A sum of squares for spinless fermions on a bow tie

The c are fermion operators, and n = c†c. There are N particles. Enclose the lowest eigenvalue E₀ of
  (a) H = −2n₁n₂ − 2n₁n₃ − 2n₂n₃ − 2n₃n₄ − 2n₃n₅ − 2n₄n₅ + (c†₁c₂ + c†₁c₃ + c†₂c₃ + c†₃c₄ + c†₃c₅ + c†₄c₅ + h.c.); N = 3
  (b) H = 3n₁n₂ + 3n₁n₃ + 3n₂n₃ + 3n₃n₄ + 3n₃n₅ + 3n₄n₅ − (c†₁c₂ − c†₁c₃ − c†₂c₃ − c†₃c₄ − c†₃c₅ + c†₄c₅ + h.c.); N = 3

Bounds are rounded outwards (lower ones down, upper ones up). Unless stated otherwise, percentages come from the rounded numbers as printed.

(a) The aim is to write the energy as a constant plus squares A†A, whose means cannot be negative. H is unchanged by complex conjugation and the site permutations (1 4 2 5) and (1 2). Average the ground state over the group that these generate, and write ≃ between operators that then have equal means. Then H ≃ 4c†₁c₂ + 8c†₁c₃ − 4n₁n₂ − 8n₁n₃. Take
  A₁ = n₁c†₂ − n₂c†₁
    A₁†A₁ = n₁ + n₂ − 2n₁n₂ + (c†₁c₂ + h.c.) ≃ 2n₁ + 2c†₁c₂ − 2n₁n₂
  A₂ = 9n₃ + n₄ − 11n₅ + 13c†₃c₅ − 6c†₅c₃ − c†₅c₄ (a G condition, as squares of one-body operators are called)
    A₂†A₂ = 117n₃ + 2n₄ + 290n₅ + 18n₃n₄ − 403n₃n₅ − 23n₄n₅ + (6c†₃c₄ + 183c†₃c₅ + 11c†₄c₅ − 9n₃c†₄c₅ + 7n₄c†₃c₅ − 6n₅c†₃c₄ + h.c.) ≃ 292n₁ + 117n₃ + 22c†₁c₂ + 378c†₁c₃ − 23n₁n₂ − 385n₁n₃ + 2n₁c†₂c₃ − 18n₃c†₁c₂
  (Σn − 3) ≃ −3 + 4n₁ + n₃, whose mean is 0
Let W = 85A₁†A₁ + A₂†A₂ − 115(Σn − 3), and compare it with the energy term by term:
operator | coefficient in W | in 48H
c†₁c₂ | 85·2 + 22 = 192 | 192
c†₁c₃ | 378 | 384
n₁n₂ | 85·(−2) − 23 = −193 | −192
n₁n₃ | −385 | −384
n₁ | 85·2 + 292 − 115·4 = 2 | 0
n₃ | 117 − 115 = 2 | 0
n₃c†₁c₂ | −18 | 0
n₁c†₂c₃ | 2 | 0
1 | −115·(−3) = 345 | 0
So 48H ≃ W − 345 − 2n₁ − 2n₃ + 6c†₁c₃ + n₁n₂ + n₁n₃ − 2n₁c†₂c₃ + 18n₃c†₁c₂. As ⟨W⟩ ≥ 0 and products of n's have means in [0, 1] and the other terms in [−½, ½], E₀ ≥ (−345 − 2 − 2 − 3 − 1 − 9)/48 = −181/24 ≥ −7.5417.

For an upper bound, take the state (unnormalized; a ket lists its sites' occupations, and its own creation operators stand in the order of those sites):
  |11010⟩ − |11001⟩ − 2|10110⟩ + 2|10101⟩ − |10011⟩ + 2|01110⟩ − 2|01101⟩ + |01011⟩ on sites 1, 2, 3, 4 and 5, with ⟨c†₁c₂⟩ = ⟨c†₄c₅⟩ = −9/20, ⟨c†₁c₃⟩ = ⟨c†₂c₃⟩ = ⟨c†₃c₄⟩ = ⟨c†₃c₅⟩ = −1/5, ⟨n₁n₂⟩ = ⟨n₄n₅⟩ = 1/10, ⟨n₁n₃⟩ = ⟨n₂n₃⟩ = ⟨n₃n₄⟩ = ⟨n₃n₅⟩ = 2/5
This gives 4·(−9/20) + 8·(−1/5) = −17/5 from the hopping and −4·(1/10) − 8·(2/5) = −18/5 from the interaction. So ⟨H⟩ = −7.

Hence −7.5417 ≤ E₀ ≤ −7, a gap of 16% of the energy that the trial state gains by hopping (3.4). Numerically (uncertified) E₀ ≈ −7.0000, so the lower bound has all of the slack. Of the unrounded lower bound's slack in the ground state, in shares rounded to add up, the squares in turn hold 0%, 74%, and the leftover terms 26%.

(b) Average as before. Then H ≃ −4c†₁c₂ + 8c†₁c₃ + 6n₁n₂ + 12n₁n₃. Take
  A₁ = 17c†₁ − 2c†₂ − 7c†₃ + 9n₁c†₂ − n₁c†₃ − 9n₂c†₁ + n₂c†₃ − 3n₃c†₁ + 4n₃c†₂ + 4n₄c†₃
    A₁†A₁ = 342 − 229n₁ − 242n₂ − 142n₃ − 40n₄ + 178n₁n₂ + 150n₁n₃ − 8n₁n₄ + 67n₂n₃ + 8n₂n₄ + 40n₃n₄ − 124n₁n₂n₃ + 8n₁n₃n₄ − 8n₂n₃n₄ − (56c†₁c₂ − 112c†₁c₃ − 12c†₂c₃ − 65n₁c†₂c₃ + 77n₂c†₁c₃ − n₃c†₁c₂ + 56n₄c†₁c₃ + 8n₄c†₂c₃ + 36n₁n₄c†₂c₃ − 36n₂n₄c†₁c₃ + h.c.) ≃ 342 − 511n₁ − 142n₃ − 112c†₁c₂ + 248c†₁c₃ + 178n₁n₂ + 257n₁n₃ − 24n₁c†₂c₃ − 128n₁c†₃c₄ + 2n₃c†₁c₂ − 124n₁n₂n₃
  A₂ = n₃ − 2c†₃c₁ + 2c†₃c₂ − 2c†₃c₄ − 2c†₃c₅ − 5n₁n₃ − 11n₂n₃
    A₂†A₂ = 4n₁ + 4n₂ + n₃ + 4n₄ + 4n₅ + 11n₁n₃ + 95n₂n₃ − 4n₃n₄ − 4n₃n₅ + 110n₁n₂n₃ − (4c†₁c₂ + 2c†₁c₃ − 4c†₁c₄ − 4c†₁c₅ − 2c†₂c₃ + 4c†₂c₄ + 4c†₂c₅ + 2c†₃c₄ + 2c†₃c₅ − 4c†₄c₅ + 10n₁c†₂c₃ − 10n₁c†₃c₄ − 10n₁c†₃c₅ − 22n₂c†₁c₃ − 22n₂c†₃c₄ − 22n₂c†₃c₅ − 4n₃c†₁c₂ + 4n₃c†₁c₄ + 4n₃c†₁c₅ − 4n₃c†₂c₄ − 4n₃c†₂c₅ + 4n₃c†₄c₅ + h.c.) ≃ 16n₁ + n₃ − 8c†₁c₃ + 98n₁n₃ + 24n₁c†₂c₃ + 128n₁c†₃c₄ + 110n₁n₂n₃
  (Σn − 3) ≃ −3 + 4n₁ + n₃, whose mean is 0
Let W = A₁†A₁ + A₂†A₂ + 124(Σn − 3):
operator | in W | in 30H
c†₁c₂ | −112 | −120
c†₁c₃ | 248 − 8 = 240 | 240
n₁n₂ | 178 | 180
n₁n₃ | 257 + 98 = 355 | 360
n₁ | −511 + 16 + 124·4 = 1 | 0
n₃ | −142 + 1 + 124 = −17 | 0
n₃c†₁c₂ | 2 | 0
n₁c†₂c₃ | −24 + 24 = 0 | 0
n₁c†₃c₄ | −128 + 128 = 0 | 0
n₁n₂n₃ | −124 + 110 = −14 | 0
1 | 342 + 124·(−3) = −30 | 0
So 30H ≃ W + 30 − n₁ + 17n₃ − 8c†₁c₂ + 2n₁n₂ + 5n₁n₃ − 2n₃c†₁c₂ + 14n₁n₂n₃. Thus E₀ ≥ (30 − 1 − 4 − 1)/30 = 4/5 = 0.8.

For an upper bound, take the state:
  |11100⟩ − 4|11010⟩ − 4|11001⟩ + |10110⟩ + |10101⟩ − |01110⟩ − |01101⟩ on sites 1, 2, 3, 4 and 5, with ⟨c†₁c₂⟩ = −2/37, ⟨c†₁c₃⟩ = ⟨c†₂c₃⟩ = −8/37, ⟨c†₃c₄⟩ = ⟨c†₃c₅⟩ = −4/37, ⟨c†₄c₅⟩ = 18/37, ⟨n₁n₂⟩ = 33/37, ⟨n₁n₃⟩ = ⟨n₂n₃⟩ = 3/37, ⟨n₃n₄⟩ = ⟨n₃n₅⟩ = 2/37, ⟨n₄n₅⟩ = 0
This gives −2·(−2/37) + 4·(−8/37) + 4·(−4/37) − 2·(18/37) = −80/37 from the hopping and 3·(33/37) + 6·(3/37) + 6·(2/37) = 129/37 from the interaction. So ⟨H⟩ = 49/37 ≤ 1.3244.

Hence 0.8 ≤ E₀ ≤ 1.3244, a gap of 24% of the energy that the trial state gains by hopping (2.162). Numerically E₀ ≈ 1.3131, so the lower bound has 98% of the slack. The squares hold 28%, 28%, and the leftover terms 44%.